Sturmian bounds for Li₂H₅¹⁰⁺ as a piece of the simple cubic lattice

Nuclei 1–7, of charges 1, 3, 1, 1, 1, 3, 1, are fixed at (0,0,1), (0,1,1), (0,2,1), (1,1,0), (1,1,1), (1,2,1) and (2,2,1), in units of 0.6. An electron in ℝ³, at distances r₁, …, r₇ from them, has H = −½Δ − 1/r₁ − 3/r₂ − 1/r₃ − 1/r₄ − 1/r₅ − 3/r₆ − 1/r₇ in atomic units. We enclose its ground energy E.

Bounds are rounded outwards (lower ones down, upper ones up), and the ratios Mv/v up for E's lower bound and down for its upper one. Gaps and percentages of −E come from the printed bounds.

The point group Cs makes the sites within {1,7} and {2,6} equivalent. The table gives the distances Rᵢⱼ, the potential of the other charges Zⱼ, and ⟨H⟩ (rounded up) in each nucleus's own 1s orbital. Distances, overlaps and matrices are shown rounded, but used unrounded.
site | to 1 | to 2 | to 3 | to 4 | to 5 | to 6 | to 7 | Σ Zⱼ/Rᵢⱼ | 1s energy
1 | 0 | 0.6 | 1.2 | 1.04 | 0.849 | 1.34 | 1.70 | 10.8 | −7.66
2 | 0.6 | 0 | 0.6 | 0.849 | 0.6 | 0.849 | 1.34 | 10.5 | −14.4
3 | 1.2 | 0.6 | 0 | 1.04 | 0.849 | 0.6 | 1.2 | 13.8 | −8.51
4 | 1.04 | 0.849 | 1.04 | 0 | 0.6 | 0.849 | 1.04 | 11.6 | −8.18
5 | 0.849 | 0.6 | 0.849 | 0.6 | 0 | 0.6 | 0.849 | 15.2 | −8.88
Site 2 gives E ≤ −14.4, and merging all 11 units of charge gives E ≥ −60.5.

In the inner product of −½Δ + k²/2, k/rᵢ = Σₙ Pᵢₙ/n, where Pᵢₙ projects on the n² Sturmians of shell n about site i (hydrogen orbitals, all with exponent k). So H ≥ −k²/2 exactly when K = Σ ZᵢPᵢₙ/n is at most k (Birman–Schwinger). Past shell N, replacing 1/n by 1/(N+1) raises K and gives a lower bound on E, while replacing it by 0 gives an upper bound. As Σₙ Pᵢₙ = 1, either leaves a finite matrix.

For N = 1, K ≤ 5.5 + ½Σ ZᵢPᵢ₁, and that sum's nonzero eigenvalues are those of Mᵢⱼ = S(Rᵢⱼ)Zⱼ, with the overlap S(R) = (1+kR)e^(−kR). For a positive v, the top one lies between the least and greatest (Mv)ᵢ/vᵢ (Collatz–Wielandt). At k = 7.1, S(0.6) = 0.074, S(0.849) = 0.017, S(1.04) = 0.0052, S(1.2) = 0.0019, S(1.34) = 0.00077 and the rest are under 0.0005. Here are M, with its columns summed over equivalent sites, and a v:
M | 1,7 | 2,6 | 3 | 4 | 5 | v | Mv/v
1 | 1.000 | 0.225 | 0.002 | 0.005 | 0.017 | 1 | 1.475
2 | 0.075 | 3.051 | 0.074 | 0.017 | 0.074 | 2 | 3.172
3 | 0.004 | 0.446 | 1 | 0.005 | 0.017 | 1 | 1.918
4 | 0.010 | 0.102 | 0.005 | 1 | 0.074 | 1 | 1.294
5 | 0.034 | 0.446 | 0.017 | 0.074 | 1 | 1 | 2.017
So K ≤ 5.5 + 3.172/2 ≤ 7.1, and E ≥ −25.205.
For the upper bound, K ≥ Σ ZᵢPᵢ₁. At k = 4, S(0.6) = 0.308, S(0.849) = 0.148, S(1.04) = 0.081, S(1.2) = 0.048, S(1.34) = 0.030 and S(1.70) = 0.0088. Here are M, with its columns summed over equivalent sites, and a v:
M | 1,7 | 2,6 | 3 | 4 | 5 | v | Mv/v
1 | 1.009 | 1.015 | 0.048 | 0.081 | 0.148 | 1 | 4.523
2 | 0.338 | 3.443 | 0.308 | 0.148 | 0.308 | 3 | 4.015
3 | 0.095 | 1.851 | 1 | 0.081 | 0.148 | 2 | 4.011
4 | 0.161 | 0.885 | 0.081 | 1 | 0.308 | 1 | 4.595
5 | 0.295 | 1.851 | 0.148 | 0.308 | 1 | 2 | 4.225
So K reaches 4.011 ≥ 4, and E ≤ −8.

More shells, with k tuned, give these bounds in interval arithmetic. Only functions invariant under Cs are needed, as the ground state is positive.
N | functions | tail 11/(N+1) | lower | upper | gap/(−E) | time
1 | 5 | 11/2 | −24.9 | −8.1 | 105% | 30 ms
2 | 22 | 11/3 | −18.0 | −12.0 | 37% | 20 ms
3 | 58 | 11/4 | −16.7 | −14.6 | 13% | 20 ms
4 | 120 | 11/5 | −16.32 | −15.58 | 4.6% | 30 ms
6 | 350 | 11/7 | −16.17 | −15.96 | 1.3% | 90 ms
8 | 768 | 11/9 | −16.123 | −16.034 | 0.55% | 0.5 s
11 | 1870 | 11/12 | −16.105 | −16.067 | 0.24% | 3.3 s
From N = 6 to 11 the gap falls like N^−2.8. The upper bound passes site 2's −14.4 by N = 3. An uncertified Ritz calculation in 355 Gaussians gives −16.090.

A cut only misprices the weight beyond it. Here, uncertified, are the N = 11 trial state's weights ⟨Pᵢₙ⟩ in percent, the Gaussians' ⟨1/rᵢ⟩ = −∂E/∂Zᵢ, and the same derivative of the N = 2 lower bound.
site | n=1 | 2 | 3 | 4 | 5 | n>5 | ⟨1/rᵢ⟩ | at N=2
1 | 2.4 | 13.9 | 30.5 | 27.4 | 13.2 | 12.6 | 1.14 | 1.73
2 | 37.1 | 29.2 | 20.4 | 8.1 | 2.0 | 3.2 | 2.30 | 3.22
3 | 14.2 | 40.8 | 33.6 | 6.5 | 2.1 | 2.8 | 1.79 | 2.08
4 | 4.3 | 22.4 | 41.4 | 22.3 | 3.1 | 6.5 | 1.35 | 1.73
5 | 21.2 | 45.0 | 25.3 | 3.7 | 2.0 | 2.8 | 2.00 | 2.16
So ⟨−½Δ⟩ ≈ −16.09 + 2×1.14 + 6×2.30 + 1.79 + 1.35 + 2.00 ≈ 5.1. Cutting only some sites from 8 shells to 2 drops the lower bound from −16.13 to −16.67 for {1,7} (3.4% of −E), −16.61 for {2,6} (3.0%), −16.28 for {4} (0.93%), −16.19 for {3} (0.37%) and −16.18 for {5} (0.31%).

Taking one nucleus away, with the others fixed, releases its repulsion less the rise in E:
removed | N | new E | repulsion lost | net energy released
1 | 7 | [−15.05, −14.94] | [10.799, 10.800] | [9.63, 9.79]
2 | 7 | [−11.38, −11.26] | [31.378, 31.379] | [26.53, 26.70]
3 | 9 | [−14.408, −14.344] | [13.807, 13.808] | [12.04, 12.15]
4 | 11 | [−14.791, −14.754] | [11.624, 11.625] | [10.273, 10.349]
5 | 9 | [−14.219, −14.151] | [15.202, 15.203] | [13.24, 13.36]
Losing nucleus 2 provably releases most among these.